Ising model on the hcp lattice, with J₁, J₁′, J₂, W and h

The infinite hcp lattice consists of the integer points (x, y, z) with x − y ≡ 0 mod 3 for even z and x − y ≡ 1 mod 3 for odd z, with metric R² = x² + xy + y² + 2z². Each site has a spin σ = ±1, and H = Σ J σᵢσⱼ + Σ W σᵢσⱼσₖ − Σ h σᵢ, counting each pair once, with couplings labelled by symmetry class. W acts on every image of the right triangle (0,0,0), (1,1,0), (0,2,1) (12 per site).

class | R² | example | pairs per site
1 | 3 | (0,0,0) to (1,1,0), Δz = 0 | 3
1′ | 3 | (0,0,0) to (1,0,1), Δz = ±1 | 3
2 | 6 | (0,0,0) to (0,2,1) | 3

Bound the ground-state energy per site, E₀, for (J₁, J₁′, J₂, W, h) = (3, 1, −1, −1, 11), (3, 2, −2, 1, 20), (4, −1, −2, 1, 28), (8, 7, 5, 1, 64) and (3, −1, 1, 1, 25).

With spatial averages M = ⟨σ⟩, C = ⟨σᵢσⱼ⟩ and T = ⟨σᵢσⱼσₖ⟩, the energy per site is E = 3J₁C₁ + 3J₁′C₁′ + 3J₂C₂ + 12WT − hM. An inequality that holds in every state of a small cluster can be averaged over all the cluster's symmetry images. That makes it a linear constraint on these moments in any configuration, periodic or not. Below, a, b, c, … are the values on a cluster's sites, in order, and brackets give the classes of their pairs. Each step adds a constraint that the last optimum violates, and minimizes E again. The steps were picked from a wider search, with the final certificate known.

For (3, 1, −1, −1, 11), E = −11M + 9C₁ + 3C₁′ − 3C₂ − 12T. Term by term, E ≥ −38 at the moments (M, C₁, C₁′, C₂, T) = (1, −1, −1, 1, 1).
On the pair a (0,0,0), b (1,1,0) [in class 1], L₁ = ⟨(1−a)(1−b)⟩ = 1 − 2M + C₁ ≥ 0. It was −2 at the last optimum; now linear programming gives E ≥ −27 at (0, −1, −1, 1, 1).
On the equilateral triangle a (0,0,0), b (1,1,0), c (1,0,1) [ab in class 1; ac, bc in 1′], ⟨(a+b+c)²⟩ = 3 + 2C₁ + 4C₁′ ≥ 1, as the sum is odd, so L₂ = 1 + C₁ + 2C₁′ ≥ 0. It was −2; now E ≥ −24 at (0, −1, 0, 1, 1).
On (0,0,0), (1,1,0), (−1,2,0) [all pairs in class 1], (a+b+c)² ≥ 1 gives L₃ = 1 + 3C₁ ≥ 0. It was −2; now E ≥ −68/3 at (1/3, −1/3, −1/3, 1, 1).
On (0,0,0), (1,1,0), (0,2,1) [ab in 1; bc in 1′; ac in 2; abc in T], L₄ = ⟨(1−a)(1−b)(1−c)⟩ = 1 − 3M + C₁ + C₁′ + C₂ − T ≥ 0. It was −2/3; now E ≥ −62/3 at (1/3, −1/3, 1/3, 1, 1).
On the sites of L₄, L₅ = ⟨(1+a)(1+b)(1−c)⟩ = 1 + M + C₁ − C₁′ − C₂ − T ≥ 0. It was −4/3; now E ≥ −86/5 at (1/5, 1/5, −3/5, 1, 1).
On the sites of L₄, L₆ = ⟨(1−a)(1+b)(1+c)⟩ = 1 + M − C₁ + C₁′ − C₂ − T ≥ 0. It was −8/5; now E ≥ −44/3 at (1/3, −1/3, −1/3, 1, 1/3).
On the regular tetrahedron a (2,−1,0), b (0,0,0), c (1,1,0), d (1,0,1) [ab, ac, bc in 1; ad, bd, cd in 1′], ⟨(a+b+c+d−1)²⟩ = 5 − 8M + 6C₁ + 6C₁′ ≥ 1, so L₇ = 2 − 4M + 3C₁ + 3C₁′ ≥ 0. It was −4/3; now E ≥ −29/2 at (1/2, 0, 0, 1, 1/2).
The certificate is E + 29/2 = (9/4)L₁ + (9/2)L₄ + (75/16)L₅ + (45/16)L₆ + (1/8)L₇, in which no term is negative. From above, a search of periodic cells suggests σ = −1 only at (0,0,0), (0,2,1), with periods (0,0,2), (2,2,0), (−2,4,0) (8-site cell, D0₁₉ order). Per cell 12 of 24, 12 of 24 and 0 of 24 pairs are antiparallel, which matches the optimum, so E₀ = −29/2.
Relative to the ordering energy (a uniformly random configuration’s energy minus this one’s), 29/2, the gap went 162%, 86%, 66%, 56%, 43%, 19%, 1.1%, 0, and dropping one constraint reopens it to 31% (L₄), 43% (L₅), 19% (L₆) or 1.1% (L₇). Dropping just L₁ costs nothing. The simpler choice of σ = +1 everywhere has moments (1, 1, 1, 1, 1), so the certificate's nonzero term is L₇ = 4, and it lies (1/8)·4 = 1/2 above the lower bound.

For (3, 2, −2, 1, 20), E = −20M + 9C₁ + 6C₁′ − 6C₂ + 12T. With L₁ to L₇, E ≥ −31 at (1, 1, −1/3, 1, −1).
On (0,0,0), (1,0,1) [in class 1′], L₈ = ⟨(1−a)(1−b)⟩ = 1 − 2M + C₁′ ≥ 0. It was −4/3; now E ≥ −28 at (1/2, 0, 0, 1, −1).
On the sites of L₄, L₉ = ⟨(1−a)(1−b)(1+c)⟩ = 1 − M + C₁ − C₁′ − C₂ + T ≥ 0. It was −3/2; now E ≥ −107/5 at (1/5, 1/5, −3/5, 3/5, −1).
On the sites of L₄, L₁₀ = ⟨(1+a)(1−b)(1−c)⟩ = 1 − M − C₁ + C₁′ − C₂ + T ≥ 0. It was −8/5; now E ≥ −19 at (1/2, 0, 0, −1/2, −1).
On the sites of L₄, L₁₁ = ⟨(1−a)(1+b)(1−c)⟩ = 1 − M − C₁ − C₁′ + C₂ + T ≥ 0. It was −1; now E ≥ −89/5 at (1/5, −1/5, −1/5, −1/5, −1).
On the regular octahedron a (0,0,0), b (1,1,0), c (−1,2,0), d (1,0,1), e (−1,1,1), f (0,2,1), add these lines, whose means follow the arrows:
  −6(a + b + c + d + e + f) → −36M
  2(ab + ac + bc + de + df + ef) → 12C₁
  2(ad + ae + bd + bf + ce + cf) → 12C₁′
  −4(af + be + cd) → −12C₂
  3(abe + abf + acd + acf + adf + aef + bcd + bce + bde + bef + cde + cdf) → 36T
Over 2⁶ states the least sum is −20, so L₁₂ = 5 − 9M + 3C₁ + 3C₁′ − 3C₂ + 9T ≥ 0. It was −32/5; now E ≥ −12 at (1/2, 0, 0, 2/3, 1/6).
The certificate is E + 12 = (3/2)L₁ + (5/4)L₇ + (15/8)L₉ + (9/8)L₁₀ + L₁₂. Take σ = −1 only where y + 2z ≡ 0 mod 4 (8-site cell). Per cell 12 of 24, 12 of 24 and 4 of 24 pairs are antiparallel, which matches the optimum, so E₀ = −12.
Relative to the ordering energy, 12, the gap went 158%, 133%, 78%, 58%, 48%, 0, and dropping one constraint reopens it to 14% (L₇), 6.0% (L₉), 1.2% (L₁₀) or 48% (L₁₂). Dropping just L₁ costs nothing. As M = 1/2 − (3/4)L₁ + (1/8)L₇ + (3/16)L₉ − (3/16)L₁₀, any configuration within ε of E₀ has 1/2 − (1/2)ε ≤ M ≤ 1/2 + (1/10)ε.

For (4, −1, −2, 1, 28), E = −28M + 12C₁ − 3C₁′ − 6C₂ + 12T. With L₁ to L₁₂, E ≥ −53/3 at (2/3, 1/3, 1/3, 1/3, 0).
The certificate is E + 53/3 = 8L₁ + (9/2)L₉ + L₁₀ + (5/4)L₁₁ + (7/12)L₁₂. Take σ = −1 only where 2x + 3z ≡ 0 mod 6 (6-site cell). Per cell 6 of 18, 6 of 18 and 6 of 18 pairs are antiparallel, which matches the optimum, so E₀ = −53/3.
Relative to the ordering energy, 53/3, dropping one constraint reopens the gap to 34% (L₉), 19% (L₁₁) or 13% (L₁₂). Dropping just L₁ or L₁₀ costs nothing. For general couplings the multipliers are (h − 12W)/2 on L₁, (−3J₁′ − 3J₂)/2 on L₉, (h − 6J₁ − 6J₂ − 12W)/4 on L₁₀, (6J₂ + 12W + h − 6J₁ − 6J₁′)/8 on L₁₁ and (6J₁ + 6J₁′ + 6J₂ + 36W − h)/24 on L₁₂. Varying J₂ alone, the proof holds for −11/3 ≤ J₂ ≤ −4/3. Below −11/3 the structure is beaten by σ = −1 only where y + 2z ≡ 0 mod 4 (8-site cell), with moments (1/2, 0, 0, 2/3, 1/6). Above −4/3 it is beaten by σ = −1 only at (0,0,0), (1,0,1), with periods (0,0,2), (2,2,0), (−2,4,0) (8-site cell), with moments (1/2, 0, 1/3, 0, −1/6).

For (8, 7, 5, 1, 64), E = −64M + 24C₁ + 21C₁′ + 15C₂ + 12T. With L₁ to L₁₂, E ≥ −38 at (0, −1/3, −1/3, −1, −2/3).
On the square a (0,0,0), b (1,1,0), c (−1,1,1), d (0,2,1), add:
  a + b + c + d → 4M
  2(ab + cd) → 4C₁
  2(ac + bd) → 4C₁′
  2(ad + bc) → 4C₂
  3(abc + abd + acd + bcd) → 12T
Over 2⁴ states the least sum is −4, so L₁₃ = 1 + M + C₁ + C₁′ + C₂ + 3T ≥ 0. It was −8/3; now E ≥ −94/3 at (1/3, −1/3, 1/3, −1/3, −1/3).
On a (2,−1,0), b (0,0,0), c (3,0,0), d (1,1,0), e (−1,2,0), f (2,2,0), g (0,3,0), k (1,0,1), l (2,1,1), m (0,2,1), add:
  −(a + b + c + e + f + g) − 8d → −14M
  2(ad + bd + cd + de + df + dg + kl + km + lm) → 18C₁
  ak + bk + cl + em + fl + gm → 6C₁′
  −(al + bm + ck + ek + fm + gl) → −6C₂
  2(ack + acl + adl + bdm + bek + bem + cdk + dek + dfm + dgl + fgl + fgm) + akl + bkm + ckl + ekm + flm + glm → 30T
Over 2¹⁰ states the least sum is −14, so L₁₄ = 7 − 7M + 9C₁ + 3C₁′ − 3C₂ + 15T ≥ 0. It was −4/3; now E ≥ −92/3 at (1/3, −1/9, 1/9, −1/3, −1/3).
The certificate is E + 92/3 = 16L₄ + (5/2)L₁₁ + (4/3)L₁₂ + 2L₁₃ + (1/2)L₁₄. Take σ = −1 only where x + y + 3z ≡ 0, 2 mod 6 (12-site cell). Per cell 20 of 36, 16 of 36 and 24 of 36 pairs are antiparallel, which matches the optimum, so E₀ = −92/3.
Relative to the ordering energy, 92/3, the gap went 24%, 2.2%, 0, and dropping one constraint reopens it to 34% (L₄), 20% (L₁₁), 7.0% (L₁₂), 11% (L₁₃) or 2.2% (L₁₄). For general couplings the multipliers are (4J₁ + 2J₁′ + 6J₂ − 12W + h)/8 on L₄, (6J₂ + 12W + h − 2J₁ − 10J₁′)/8 on L₁₁, (14J₁′ + 12W + h − 14J₁ − 6J₂)/24 on L₁₂, (10J₁′ + 6J₂ + 12W − 4J₁ − h)/8 on L₁₃ and (J₁ − J₁′)/2 on L₁₄. Varying h alone, the proof holds for 44 ≤ h ≤ 80.

For (3, −1, 1, 1, 25), E = −25M + 9C₁ − 3C₁′ + 3C₂ + 12T. With L₁ to L₁₄, E ≥ −50/3 at (1/3, −1/3, 11/27, −1/3, −7/27).
On a (0,0,0), b (1,1,0), c (−1,2,0), d (2,2,0), e (0,3,0), f (1,0,1), g (−1,1,1), k (2,1,1), l (0,2,1), m (1,3,1), add:
  −(a + d) − 2(b + c + e + f + g + k + m) → −16M
  2(ce + fk) + ac + bc + be + de + fg + gl + km + lm → 12C₁
  −(cl + el) − 2bl → −4C₁′
  −(al + cf + dl + ek) → −4C₂
  abg + abl + acf + afl + agl + bcg + bdl + bdm + bem + cfg + cfl + dek + dkl + dlm + ekl + ekm → 16T
Over 2¹⁰ states the least sum is −12, so L₁₅ = 3 − 4M + 3C₁ − C₁′ − C₂ + 4T ≥ 0. It was −4/9; now E ≥ −31/2 at (1/2, 0, 1/3, 0, −1/6).
The certificate is E + 31/2 = L₁ + (11/4)L₄ + (51/16)L₁₁ + (1/16)L₁₂ + (11/4)L₁₅. Take σ = −1 only at (0,0,0), (1,0,1), with periods (0,0,2), (2,2,0), (−2,4,0) (8-site cell). Per cell 12 of 24, 8 of 24 and 12 of 24 pairs are antiparallel, which matches the optimum, so E₀ = −31/2.
Relative to the ordering energy, 31/2, the gap went 7.5%, 0, and dropping one constraint reopens it to 7.3% (L₄), 70% (L₁₁), 0.65% (L₁₂) or 7.5% (L₁₅). Dropping just L₁ costs nothing. As M = 1/2 − L₁ + (1/4)L₄ − (3/16)L₁₁ − (1/16)L₁₂ + (1/4)L₁₅, any configuration within ε of E₀ has 1/2 − ε ≤ M ≤ 1/2 + (1/11)ε.

The searches whose results were kept took 1 s.